A wire network of five cells at flux 1/5 per square

· 1 2
3 2 2
4 5 ·

Equal digits mark the unit squares of one cell, and thin wires follow the cells' outlines. With f = 1/5 flux quanta per square, bound the lowest eigenvalue λ of (−i d/ds − a)², where a is the vector potential along a wire and junctions are Kirchhoff. In a superconductor, λ sets the Little–Parks shift of Tc.

Bounds are rounded outwards (lower ones down, upper ones up). Percentages come from the printed bounds.

From the picture's lower left corner, the junctions are at A(2, 3), B(1, 2), C(0, 1), D(1, 1), E(2, 1), F(1, 0). A ring of length P whose flux is δ from an integer costs at least (2πδ/P)². Share out each wire's kinetic energy among rings:

cells enclosed | wires | P | flux | level | share | share×level ≥
1 | AB AB′ | 4 | 1/5 | π²/100 | 1/2 | 0.0493
2 | AB AE BD DE | 8 | 3/5 | π²/100 | 1/2 | 0.0493
3 | BC BD CD | 4 | 1/5 | π²/100 | 1/2 | 0.0493
4 | CD CF DF | 4 | 1/5 | π²/100 | 1/2 | 0.0493
5 | DE DF EF | 4 | 1/5 | π²/100 | 1/2 | 0.0493
1, 2, 3, 4, 5 | AB′ AE BC CF EF | 12 | 7/5 | π²/225 | 1/2 | 0.0219

No wire's shares may exceed 1 in all, and each wire collects share×level from every ring through it. The phase θ is for later.

wire | cells beside it | ℓ | θ = 2πf∫x dy | share used | cost per probability
AB | 1, 2 | 2 | −4π/5 | 1 | 0.0493 + 0.0493 = 0.0986
AB′ | 1 | 2 | −2π/5 | 1 | 0.0493 + 0.0219 = 0.0712
AE | 2 | 4 | −12π/5 | 1 | 0.0493 + 0.0219 = 0.0712
BC | 3 | 2 | 0 | 1 | 0.0493 + 0.0219 = 0.0712
BD | 2, 3 | 1 | −2π/5 | 1 | 0.0493 + 0.0493 = 0.0986
CD | 3, 4 | 1 | 0 | 1 | 0.0493 + 0.0493 = 0.0986
CF | 4 | 2 | 0 | 1 | 0.0493 + 0.0219 = 0.0712
DE | 2, 5 | 1 | 0 | 1 | 0.0493 + 0.0493 = 0.0986
DF | 4, 5 | 1 | −2π/5 | 1 | 0.0493 + 0.0493 = 0.0986
EF | 5 | 2 | −4π/5 | 1 | 0.0493 + 0.0219 = 0.0712

The cheapest wire bounds the whole, so λ ≥ 0.0712, set by AB′, AE, BC, CF and EF. From above, London's trial state has constant modulus. If its phase winds (0, 1, 0, 0, 0) times around the cells, its loop currents 2πj obey Kirchhoff's equations, with lengths as resistances and winding − flux as the source:

4j₁ − 2j₂ = −1/5
−2j₁ + 8j₂ − j₃ − j₅ = 1 − 3/5
−j₂ + 4j₃ − j₄ = −1/5
−j₃ + 4j₄ − j₅ = −1/5
−j₂ − j₄ + 4j₅ = −1/5

Thus j = (−17, 11, −29, −37, −29)/450, and Σj×(right side) = 67/1125. Times 4π², over the total length 18, this gives λ ≤ 0.1307. The windings (0, 0, 0, 0, 0) give the next-lowest value, 0.3646.

Solving on each wire gives an exact count. The levels below k² number Σ⌊kℓ/π⌋ plus the negative pivots of the Hermitian matrix with diagonal Σ cot kℓ and off-diagonals −Σexp(iθ)/sin kℓ.

Here every kℓ is below π, so only the pivots count.

k | pivots, A to F | count
0.3434 | 2.64, 3.99, 4.61, 6.30, 2.05, 0.0041 | 0
0.3435 | 2.64, 3.99, 4.61, 6.29, 2.05, −0.0016 | 1

The count gives 0.117923 ≤ λ ≤ 0.117993. The rings reach 60% of that upper bound, and London's exceeds it by 11%.

The three methods at this and other fields:

flux f | rings' bound, best shares | λ | London's bound | windings
1/20 | 0.0133 | 0.0225 to 0.0226 | 0.0228 | (0, 0, 0, 0, 0)
1/10 | 0.0505 | 0.0835 to 0.0836 | 0.0912 | (0, 0, 0, 0, 0)
1/5 | 0.0712 | 0.117923 to 0.117993 | 0.131 | (0, 1, 0, 0, 0)
3/10 | 0.0894 | 0.179 to 0.180 | 0.299 | (0, 1, 0, 0, 0)
2/5 | 0.0877 | 0.236 to 0.237 | 0.435 | (0, 2, 0, 1, 0)
1/2 | 0.137 | 0.236 to 0.237 | 0.451 | (0, 2, 0, 1, 0)